Certified bond orders and spin correlations of butalene in the Hubbard model

The molecule is C₆H₄, with the SMILES C1=CC2=C1C=C2. Its six carbons, numbered in that order, have one π orbital each, and the seven bonds are 1–2–3–4–5–6, 1–4 and 3–6. The Hamiltonian is H = −t Σ hᵢⱼ + U Σ nᵢ↑nᵢ↓, where hᵢⱼ = Σσ (c†ᵢσ cⱼσ + h.c.) hops along a bond. Here t = 1 and U = 1.5, so energies are in units of t.

Consider the lowest state of this finite lattice model with six π electrons and total spin S = Sᶻ = 0, or the equal mixture if there are several. We bound its expectation values of nine local operators X, such as h₁₄, n₁↑n₁↓ and S₁·S₄. A bond's order is ⟨hᵢⱼ⟩/2.

Bounds are rounded outwards (lower ones down, upper ones up). Ratios and percentages come from the printed numbers.

The Hückel levels are ±2.414, ±1 and ±0.414, so six free electrons close a shell below a gap of 0.828. Atom by atom, the frontier orbitals are (0.35, −0.35, −0.50, 0.50, 0.35, −0.35) at −0.414 and (0.35, 0.35, −0.50, −0.50, 0.35, 0.35) at 0.414. A Lanczos vector of spin 0 over 400 determinants shows that the lowest singlet has ⟨H⟩ ≤ −5.6887, against −5.4068 for the best determinant found, a correlation energy of 0.2819. So that singlet's ⟨X⟩ lies between the least and greatest values over all moments that obey its ceiling on ⟨H⟩, make ⟨A†B⟩ a positive semidefinite matrix, and have ⟨A†Z⟩ = 0 for Z = Σnᵢ − 6 and the total Sᶻ and S⁺. They are also invariant under spin rotations, particle–hole conjugation and the four permutations of the atoms that preserve H. A and B run over 1, cᵢσ, nᵢ, nᵢ↑nᵢ↓, cᵢ↑cᵢ↓ and the spins Sᵢ and the families below, together with adjoints, spin-rotated images and i ↔ j.

level | added | moments | ⟨H⟩ ≥ | room under the ceiling | room/correlation energy | seconds for all X
1 | nᵢ↓cᵢ↑ on the 6 atoms | 37 | −5.8899 | 0.2012 | 71% | 1.5
2 | Sᶻᵢcⱼ↑ + S⁻ᵢcⱼ↓ on the 7 bonds; Sᶻᵢcₖ↑ + S⁻ᵢcₖ↓ on the 6 pairs i, k two bonds apart | 96 | −5.7290 | 0.0403 | 14% | 2.3
3 | nᵢcⱼ↑ on the 7 bonds; c†ⱼ↓cᵢ↑cᵢ↓ on the 7 bonds; c†ᵢσ cⱼσ′ and cᵢσ cⱼσ′ on the 7 bonds; the spin-½ parts of c†cc, one factor per atom, on the 10 connected triples | 373 | −5.6899 | 0.0012 | 0.43% | 25
4 | stationarity conditions, ⟨[H, A†B]⟩ = 0, true of any eigenstate, for A and B of the form cᵢ↑ or nᵢ↓cᵢ↑ | 373 | −5.6898 | 0.0011 | 0.39% | 23

Each end of each interval on ⟨X⟩ has its own verified certificate.

X | free electrons | level 1 | level 2 | level 3 | level 4 | symmetry-averaged trial state
h₁₂ | 1.000 | [0.68, 1.42] | [0.85, 1.14] | [0.9612, 1.0077] | [0.9760, 0.9942] | 0.9843
h₁₄ | 1.414 | [0.85, 1.41] | [1.194, 1.379] | [1.3142, 1.3420] | [1.3180, 1.3382] | 1.3300
h₃₄ | 0.000 | [−0.37, 0.91] | [−0.14, 0.39] | [0.0433, 0.1281] | [0.0739, 0.0993] | 0.0842
h₁₄ − h₃₄ | 1.414 | [0.00, 1.69] | [0.84, 1.48] | [1.1933, 1.2917] | [1.2189, 1.2639] | 1.2458
n₁↑n₁↓ | 0.250 | [0.093, 0.228] | [0.152, 0.207] | [0.1817, 0.1907] | [0.1846, 0.1881] | 0.1867
n₃↑n₃↓ | 0.250 | [0.074, 0.254] | [0.150, 0.214] | [0.1821, 0.1929] | [0.1852, 0.1899] | 0.1879
S₁·S₄ | −0.187 | [−0.60, 0.60] | [−0.295, −0.225] | [−0.2613, −0.2510] | [−0.2591, −0.2529] | −0.2557
S₁·S₅ | 0.000 | [−0.61, 0.61] | [−0.033, 0.080] | [0.0351, 0.0486] | [0.0367, 0.0468] | 0.0417
S₃·S₄ | 0.000 | [−0.64, 0.64] | [−0.143, 0.032] | [−0.0522, −0.0274] | [−0.0520, −0.0275] | −0.0391

Level 1 proves that the interaction lowers ⟨n₁↑n₁↓⟩. Level 2 proves that bond 1–4 has a higher order than 3–4, that the interaction lowers ⟨S₁·S₄⟩ and that the interaction lowers ⟨n₃↑n₃↓⟩. Level 3 proves that the spins on atoms 1 and 5 are ferromagnetically correlated. Subtracting level 4's intervals of h₁₄ and h₃₄ would give [1.2187, 1.2643], about the same as bounding the difference itself.

A worse trial state raises the ceiling. At level 3 the interval for h₃₄ then grows like this:

ceiling raised by | room | interval | width/√room
0 | 0.0012 | [0.0433, 0.1281] | 2.4
0.001 | 0.0022 | [0.0272, 0.1444] | 2.5
0.003 | 0.0042 | [0.0042, 0.1679] | 2.5
0.02 | 0.0212 | [−0.0979, 0.2739] | 2.6

From the first row to the third, the width goes as the room to the power 0.53, near the ½ expected if the least energy at fixed ⟨X⟩ is quadratic in ⟨X⟩.